Two-electron density-matrix bounds for ClAlF with F–Al–Cl at 165°, (7e, 7o)

The model geometry is Cs, with these bond lengths in Å: Al–F 1.66; Al–Cl 2.11. Angle: Cl–Al–F 119°. From there the angle F–Al–Cl is set to 165°. H is the Coulomb Hamiltonian of 7 electrons in the 7 natural orbitals of a ²A′ CASSCF/cc-pVDZ solution, with 16 inner orbitals (13 a′, 3 a″) kept full. This finite model is defined by its integrals in double precision, and its lower bounds say nothing about the continuum.

Orbitals (Cs labels; main atomic weights; outer means beyond the valence shells):
1 (a′): σ(Al–Cl); Cl 3p 63%, Al 3s 15%
2 (a″): F 2pπ
3 (a′): on F; F 2p 84%
4 (a′): σ*(Al–F, Al–Cl); Al 3s 65%, Al 3p 17%
5 (a′): partly outer F p
6 (a″): outer F p
7 (a′): partly outer

The determinant Φ with occupations |2221000⟩ and unpaired spins up lies at −800.9431 hartree. E is H's lowest doublet eigenvalue, in millihartree (mEh) from there, and −E will be called the correlation energy. How closely does each positivity condition bound E, and what does it forbid?

Energy bounds are rounded outwards (lower ones down, upper ones up). The gaps and percentages that follow come from the printed numbers, and are rounded down where marked ≥.

⟨H⟩ is linear in the one- and two-electron density matrices (the moments), so its minimum under conditions that every state obeys is a lower bound, here certified in interval arithmetic. The minimizing moments are called the optimum. With annihilators a, occupations n = a†a and their total N, ⟨B†B⟩ ≥ 0 for any linear combination B of monomials aa (D), a†a† (Q) or a†a (G). For aaa (T1) or a†aa (T2), the three-electron terms cancel in ⟨B†B + BB†⟩ ≥ 0. With S_z = S = 1/2, the sum rules are ⟨X(N↑ − 4)⟩ = ⟨X(N↓ − 3)⟩ = ⟨XS₊⟩ = 0 for X = 1 or a†a. They fix 6 ↑↑, 12 ↑↓ and 3 ↓↓ electron pairs, and 3, 12 and 6 hole pairs. The 923 distinct moments fill blocks of these sizes.
operators | A′ | A″
D, Q, ΔS_z = 0 | 29 | 20
D, Q, ΔS_z = ±1 | 11 | 10
G, ΔS_z = 0 | 58 | 40
G, ΔS_z = ±1 | 29 | 20
T1, ΔS_z = ±1/2 | 75 | 72
T1, ΔS_z = ±3/2 | 15 | 20
T2, ΔS_z = ±1/2 | 260 | 230
T2, ΔS_z = ±3/2 | 75 | 72

H couples Φ by V = 266 mEh to a function with occupations |2111110⟩ that lies Δ = 2708 above it, so those two alone reach about Δ/2 − √(V² + Δ²/4) = −26. Full CI (404 ²A′ functions) gives a state Ψ with the leading weights |2221000⟩ 0.976, |2111110⟩ 0.0073, |2201200⟩ 0.0045, |2021020⟩ 0.0045, |0221002⟩ 0.0030, |0222001⟩ 0.00084 and occupations 1.990, 1.982, 1.981, 1.001, 0.019, 0.018, 0.009. Ψ proves E ≤ −60.5716 and is numerically exact, so a lower bound's gap to that is its own slack. Among cheaper upper bounds, CISD (89 functions) gives −59.39, CISDT (239 functions) gives −59.73 and CISDTQ (361 functions) gives −60.5665, with excitations counted by orbital occupations.

In the ladder, Pauli caps each spin orbital at one electron. An eigenvalue is the least value of a condition's mean square over B with coefficients of norm 1, and the last column has those below −10⁻⁵ of the next two conditions, at each optimum.
conditions | E ≥ | gap | gap over −E | seconds | eigenvalues
D | −5264 | 5203.4284 | 8591% | 0.8 | Q −2.5, G −8.9
D+Pauli | −3919 | 3858.4284 | 6370% | 0.7 | Q −1.0, G −4.7
DQ | −191.1 | 130.5284 | 215% | 0.7 | G −0.25, T1 −0.092
DG | −63.16 | 2.5884 | 4.3% | 1.0 | Q −0.0063, T1 −0.0062
DQG | −61.809 | 1.2374 | 2.0% | 1.0 | T1 −0.0013, T2 −0.0019
DQG+T1 | −61.149 | 0.5774 | 0.95% | 1.8 | T2 −0.00035
DQG+T2 | −60.6827 | 0.1111 | 0.18% | 13 | –
DQG+T1+T2 | −60.6825 | 0.1109 | 0.18% | 15 | –

D alone lets orbital 1 [σ(Al–Cl)] hold 3.36 electrons, and Pauli closes 26% of the D gap.

The D+Pauli optimum violates Q, for example on orbital 1 [σ(Al–Cl)]. For B = a†₁↑a†₁↓, B†B = (1−n₁↑)(1−n₁↓) = 1 − n₁↑ − n₁↓ + n₁↑n₁↓ has the mean 0.004 in Ψ, but −0.943 in that optimum. In all, Q closes 97% of the D+Pauli gap. Imposing this inequality alone gives E ≥ −3247, or 18% of the gain from Q.

The DQ optimum violates G, for example on orbitals 2 [F 2pπ], 3 [on F], 5 [partly outer F p] and 6 [outer F p]. Take B₁ = a†₆↑a₂↑, B₂ = a†₂↓a₆↓ and B₃ = a†₃↑a₅↑.
rounded mean of | Ψ | DQ
B₁†B₁ = n₂↑(1−n₆↑) = n₂↑ − n₂↑n₆↑ | 0.991 | 0.965
B₂†B₂ = (1−n₂↓)n₆↓ = n₆↓ − n₂↓n₆↓ | 0.008 | 0.034
B₃†B₃ = (1−n₃↑)n₅↑ = n₅↑ − n₃↑n₅↑ | 0.009 | 0.033
B₁†B₂ = a†₂↑a₆↑a†₂↓a₆↓ = a†₂↑a†₂↓a₆↓a₆↑ | −0.067 | −0.191
B₁†B₃ = a†₂↑a₆↑a†₃↑a₅↑ = −a†₂↑a†₃↑a₆↑a₅↑ | 0.036 | 0.175
B₂†B₃ = a†₆↓a₂↓a†₃↑a₅↑ = −a†₃↑a†₆↓a₅↑a₂↓ | −0.005 | 0.000
For B = B₁ + 2B₂ − 2B₃, the last column gives ⟨B†B⟩ = 0.965 + 4×0.034 + 4×0.033 − 4×0.191 − 4×0.175 − 8×0.000 = −0.231, against 0.687 in Ψ. In all, G closes 99.1% of the DQ gap. Imposing this 3×3 block alone gives E ≥ −181.9, or 7.1% of the gain from G. All of G on these 4 orbitals gives E ≥ −118.1, or 56% of that gain.

The DG optimum violates Q, for example on orbitals 2 [F 2pπ] and 6 [outer F p]. Take B₁ = a†₆↑a†₆↓ and B₂ = a†₂↑a†₂↓.
rounded mean of | Ψ | DG
B₁†B₁ = (1−n₆↑)(1−n₆↓) = 1 − n₆↑ − n₆↓ + n₆↑n₆↓ | 0.9871 | 0.9879
B₂†B₂ = (1−n₂↑)(1−n₂↓) = 1 − n₂↑ − n₂↓ + n₂↑n₂↓ | 0.0047 | 0.0041
B₁†B₂ = a₆↓a₆↑a†₂↑a†₂↓ = a†₂↑a†₂↓a₆↓a₆↑ | −0.0671 | −0.0744
In the last column the cross term's size exceeds the Cauchy–Schwarz limit √(0.9879×0.0041) = 0.0636. For B = B₁ + 11B₂, ⟨B†B⟩ = 0.9879 + 121×0.0041 − 22×0.0744 = −0.1528, against 0.0796 in Ψ. In all, Q closes 52% of the DG gap. Imposing this 2×2 block alone gives E ≥ −62.96, or 15% of the gain from Q. All of Q on these 2 orbitals gives E ≥ −62.95, or 16% of that gain.

The DQG optimum violates T1, for example on orbitals 2 [F 2pπ], 3 [on F] and 6 [outer F p]. For B = a₆↓a₃↓a₂↓ (braces are anticommutators), {B†, B} = n₂↓n₃↓n₆↓ + (1−n₂↓)(1−n₃↓)(1−n₆↓) = 1 − n₂↓ − n₃↓ − n₆↓ + n₂↓n₃↓ + n₂↓n₆↓ + n₃↓n₆↓ has the rounded mean 0.0000 in Ψ, but −0.0007 in that optimum. In all, T1 closes 53% of the DQG gap. Imposing this inequality alone gives E ≥ −61.782, or 4.1% of the gain from T1. All of T1 on these 3 orbitals gives E ≥ −61.695, or 17% of that gain.

The DQG optimum violates T2, for example on orbitals 2 [F 2pπ], 5 [partly outer F p] and 6 [outer F p]. For B = a†₅↑a₆↓a₂↓, {B†, B} = n₂↓(1−n₅↑)n₆↓ + (1−n₂↓)n₅↑(1−n₆↓) = n₅↑ − n₂↓n₅↑ + n₂↓n₆↓ − n₅↑n₆↓ has the mean 0.0002 in Ψ, but −0.0005 in that optimum. In all, T2 closes 91% of the DQG gap. Imposing this inequality alone gives E ≥ −61.801, or 0.7% of the gain from T2. All of T2 on these 3 orbitals gives E ≥ −61.723, or 7.6% of that gain.

T2 closes 81% of the DQG+T1 gap. Its eigenvalue −0.00035 at that optimum belongs to B = 0.36 a†₂↓a₆↓a₃↓ + 0.30 a†₂↑a₆↑a₃↓ − 0.27 n₅↑a₅↓ − 0.26 n₇↑a₇↓ − 0.24 n₆↑a₅↓ + …

The optima's moments, here and above, are uncertified. In this selection, n with no arrow counts both spins, and S is an orbital's spin.
rounded mean of | Ψ | DQG+T1+T2 | DQG+T1 | DQG | DQ
n₁ | 1.990 | 1.990 | 1.990 | 1.990 | 1.986
n₂ | 1.982 | 1.982 | 1.982 | 1.981 | 1.930
n₃ | 1.981 | 1.981 | 1.980 | 1.980 | 1.931
n₄ | 1.001 | 1.001 | 1.001 | 1.002 | 1.005
n₅ | 0.019 | 0.019 | 0.019 | 0.019 | 0.065
n₆ | 0.018 | 0.018 | 0.018 | 0.018 | 0.069
n₇ | 0.009 | 0.009 | 0.009 | 0.009 | 0.014
a†₆↑a†₆↓a₂↓a₂↑ | −0.067 | −0.068 | −0.068 | −0.069 | −0.191
a†₅↑a†₅↓a₃↓a₃↑ | −0.067 | −0.067 | −0.068 | −0.068 | −0.167
a†₇↑a†₇↓a₁↓a₁↑ | −0.055 | −0.055 | −0.055 | −0.057 | −0.094
S₂·S₆ | −0.006 | −0.006 | −0.006 | −0.006 | 0.000
S₃·S₅ | −0.005 | −0.005 | −0.005 | −0.005 | 0.000

So −60.6825 ≤ E ≤ −60.5716. CISD provably holds at least 59.39/61.809 ≥ 96.0% of the correlation energy by DQG, and 59.39/60.6825 ≥ 97.8% by DQG+T1+T2.